The Ising ferromagnet in a field on the bilayer square lattice, from its Lee–Yang zeros

The infinite bilayer square lattice has sites A and B in each cell (r₁,r₂). The bonds are A–A(1,0), A–A(0,1), A–B, B–B(1,0), B–B(0,1) and their translates, where a bare letter means cell 0. Relative to all spins up, each bond of unlike spins has weight u = e^(−2βJ) = 1/2, and each down spin z = e^(−2βh) = 1/2. Bound p = lim (ln Z)/N per site.

Bounds are rounded outwards (lower ones down, upper ones up), and the table's gaps come from the printed numbers.

By Lee and Yang all zeros lie at z = e^(iθ), so p is the mean of g(x) = ½ ln(1/4 + (1/2)x) over x = 2 − 2cos θ in [0, 4], and g's derivatives alternate in sign. The cluster expansion p = Σ bₖzᵏ gives cₖ = ⟨cos kθ⟩ = −k bₖ, and then ⟨x⟩ = 2 − 2c₁, ⟨x²⟩ = 6 − 8c₁ + 2c₂, and so on.

A cell has two sites of coordination 5, five bonds, no triangles and four four-rings. Expanding the density of down spins on Weitz's tree of self-avoiding walks gives:
b₁ = u⁵, so c₁ = −1/32
b₂ = (5/2)u⁸ − 3u¹⁰, so c₂ = −7/512
b₃ = 10u¹¹ − 25u¹³ + (46/3)u¹⁵, so c₃ ≈ −0.006897
b₄ = 2u¹² + 42u¹⁴ − (717/4)u¹⁶ + 232u¹⁸ − 97u²⁰, so c₄ ≈ −0.004436
b₅ = 24u¹⁵ + 149u¹⁷ − 1166u¹⁹ + 2469u²¹ − 2166u²³ + (3451/5)u²⁵, so c₅ ≈ −0.002925
b₆ = 9u¹⁶ + 176u¹⁸ + 246u²⁰ − 6758u²² + (131807/6)u²⁴ − 30857u²⁶ + 20506u²⁸ − 5290u³⁰, so c₆ ≈ −0.002119
The next cₖ are about −0.00158, −0.00124, −0.000984.

For k = 0, 1, …, the moments mₖ = ⟨xᵏ⟩ begin 1, 33/16, 1593/256, 170289/8192, 9546741/131072, then about 262.382. The means of (4 − x)xᵏ begin 31/16, 519/256, 33615/8192, 1351755/131072, then about 28.9618. These means, and the rules and series below, use the unrounded cₖ.

A Gauss, Radau or Lobatto rule replaces the spectrum by a few weighted nodes with the same moments up to order K, fixing none, one or both ends of x's range as nodes. The others are the roots of a polynomial that is orthogonal under the weight which vanishes at those ends. The rule integrates a Hermite interpolant of g, whose remainder has one sign, so rules with a node at 0 give lower bounds and the others upper bounds.
K = 1: Lobatto gives (31/64) g(0) + (33/64) g(4) ≈ −0.336 + 0.209, so p ≥ −0.127.
   Gauss gives g(33/16), so p ≤ 0.124.
K = 2: Radau gives (56/177) g(0) + (121/177) g(531/176) ≈ −0.2193 + 0.1929, so p ≥ −0.027.
   Radau gives (961/1465) g(519/496) + (504/1465) g(4) ≈ −0.0844 + 0.1395, so p ≤ 0.056.
K = 3: Lobatto gives 0.2340 g(0) + 0.5069 g(2.024) + 0.2591 g(4) ≈ −0.1622 + 0.0590 + 0.1051, so p ≥ 0.001.
   Gauss, from the roots of 28672x² − 115824x + 60471, gives 0.4848 g(0.6160) + 0.5152 g(3.424) ≈ −0.141 + 0.174, so p ≤ 0.033.
K = 4: Radau, from the roots of 3440128x² − 17292672x + 17500905, gives 0.1852 g(0) + 0.40079 g(1.4044) + 0.4140 g(3.622) ≈ −0.1284 − 0.0098 + 0.1497, so p ≥ 0.011.
   Radau, from the roots of x² − 3.03697x + 1.05992, gives 0.38316 g(0.40230) + 0.4094 g(2.635) + 0.2074 g(4) ≈ −0.152 + 0.092 + 0.084, so p ≤ 0.024.

Gaps are relative to the last row's midpoint, p ≈ 0.0177.
K | p ≥ | p ≤ | gap/p
5 | 0.0151 | 0.0202 | 29%
6 | 0.0166 | 0.0188 | 12%
7 | 0.01724 | 0.01819 | 5.4%
8 | 0.01750 | 0.01793 | 2.4%
9 | 0.01762 | 0.01782 | 1.1%
These rules and 9 exact moments took 1 s. Up to K = 2 the lower rules don't beat the trivial p ≥ 0. The cluster expansion begins 1/64 + 7/4096 + 113/393216 + 1163/16777216 ≈ 0.01769. Over a range of z, until the bounds grow wide, K = 8 gives:
z | p ≥ | p ≤
1/10 | 0.003195 | 0.003196
1/4 | 0.008280 | 0.008282
1/2 | 0.01750 | 0.01793

The magnetization is M = ⟨(3/4)/(1/4 + (1/2)x)⟩. That function's derivatives have the opposite signs, so the K = 9 rules swap sides and give 0.9574 ≤ M ≤ 0.9613. Using only |cₖ| ≤ 1 beyond order 9 would leave a gap of 0.00036 in p, 1.8 times the one in the row K = 9.